Gap between bands −3 and −2 of a Dirac cone in a square superlattice with plane group p4

In the infinite plane, H = σ·p + U + mσz with p = −i∇ and

U = 0.8 C₁ − 0.2 C₂
m = 0.5
C₁ = cos x cos y
C₂ = cos(2x + y) + cos(x − 2y)

The coordinates are the phases of the reciprocal basis vectors b₁ and b₂, the second anticlockwise of the first, and energies are in units of ħ|b₁| times the cone's velocity. Reciprocal vectors G = (h, j) have integer entries, and |G|² = h² + j². Number the bands in order as …, −1, 1, …, continuing from the bare cones. Bound Δ = min E₋₂(k) − max E₋₃(k).

Bounds, including those on ‖W‖ and |k| below, are rounded outwards (lower ones down, upper ones up). Percentages and bounds on Δ come from the printed numbers.

Subdivision and term-by-term estimates bound the two entries of W = U + mσz: −0.32 ≤ 0.5 + 0.8 C₁ − 0.2 C₂ ≤ 1.7 and −1.32 ≤ −0.5 + 0.8 C₁ − 0.2 C₂ ≤ 0.7. So ‖W‖ ≤ 1.7.

H has no lowest level, so a truncated matrix A gives no bound by itself. In the window |E| < 1.3, and for |k| ≤ 0.708, an omitted wave keeps a margin d = |G| − 0.708 − 1.7 − 1.3. If every d is positive, the omitted block of H − E has an inverse between ±1/d, even while W is being switched on. So by the Schur complement, with N states kept, bands −3 and −2 lie between levels N/2 − 2 and N/2 − 1 of A − R and the same levels of A + R, where R = Σ W|p⟩⟨p|W/d over the omitted states. A bound counts only if it falls inside the window. Where a coarse search puts the edges:

states | least d | E₋₃ at M, in A | certified | E₋₂ at Γ, in A | certified
18 | (√4 − 0.708) − 3 ≈ −1.71 | −0.9496 | no bound | −0.8447 | no bound
42 | (√8 − 0.708) − 3 ≈ −0.88 | −0.8945 | no bound | −0.7858 | no bound
90 | (√16 − 0.708) − 3 ≈ 0.29 | −0.8772 | [−0.885, −0.864] | −0.7716 | [−0.778, −0.763]
162 | (√26 − 0.708) − 3 ≈ 1.39 | −0.87565 | [−0.87581, −0.87548] | −0.77066 | [−0.77075, −0.77056]
274 | (√45 − 0.708) − 3 ≈ 3.00 | −0.87559 | [−0.87559, −0.87558] | −0.77062 | [−0.77063, −0.77062]

In A, E₋₃ is too low with 18, 42, 90 or 162 states, and E₋₂ is too low with 18, 42, 90 or 162 states. The lattice's symmetries, with the spin turned to match, leave 1/4 of the zone, a triangle with corners Γ = (0, 0), M = (1/2, 1/2) and M′ = (1/2, −1/2).

k | bare cones | E₋₃ | E₋₂
Γ | −1.00, −1.00 | [−0.946, −0.945] | [−0.771, −0.770]
(1/2, 0) | −1.12, −0.50 | [−1.057, −1.056] | [−0.617, −0.616]
M | −0.71, −0.71 | [−0.876, −0.875] | [−0.705, −0.704]

A is affine in k. On a triangle, the top Ritz value of A + R in the centre's states up to band −3 is convex, and so greatest at a corner. Six triangles give E₋₃ ≤ −0.834:

corners | top Ritz value there
Γ, (1/4, 1/4), (1/2, 0) | −0.897, −0.914, −1.012
Γ, (1/2, 0), (1/4, −1/4) | −0.897, −1.012, −0.914
(1/4, −1/4), (1/2, −1/4), M′ | −0.915, −0.935, −0.834
(1/4, −1/4), (1/2, 0), (1/2, −1/4) | −0.893, −1.044, −0.947
(1/4, 1/4), (1/2, 1/4), (1/2, 0) | −0.894, −0.947, −1.044
(1/4, 1/4), M, (1/2, 1/4) | −0.915, −0.835, −0.936

For E₋₂, add to A − R a large multiple of the projector on the centre's states up to band −3. By its rank, the least eigenvalue is still at most the level that bounds E₋₂. That is concave, and so least at a corner. Six triangles give E₋₂ ≥ −0.804:

corners | least eigenvalue there
Γ, (1/4, 0), (1/4, −1/4) | −0.804, −0.731, −0.723
Γ, (1/4, 1/4), (1/4, 0) | −0.804, −0.723, −0.731
(1/4, −1/4), (1/2, 0), M′ | −0.733, −0.636, −0.749
(1/4, 0), (1/4, 1/4), (1/2, 0) | −0.721, −0.740, −0.631
(1/4, 0), (1/2, 0), (1/4, −1/4) | −0.721, −0.631, −0.740
(1/4, 1/4), M, (1/2, 0) | −0.733, −0.749, −0.636

Conversely, E₋₃ ≥ −0.87559 at M and E₋₂ ≤ −0.77062 at Γ, so Δ ≤ 0.10497. The slack is the distance to that, as a share of its size. Now bisect the worst cell repeatedly, each half keeping its parent's bound if that is better.

triangles | max E₋₃ ≤ | min E₋₂ ≥ | Δ ≥ | slack | time
6 + 6 | −0.834 | −0.804 | 0.030 | 71% | 2.0 s
24 + 24 | −0.87545 | −0.77072 | 0.10473 | 0.23% | 8.1 s

So 0.10473 ≤ Δ ≤ 0.10497. Discarding the cells whose bounds rule them out puts the maximum within 0.016 of M and the minimum within 0.016 of Γ, up to symmetry, so the gap is indirect.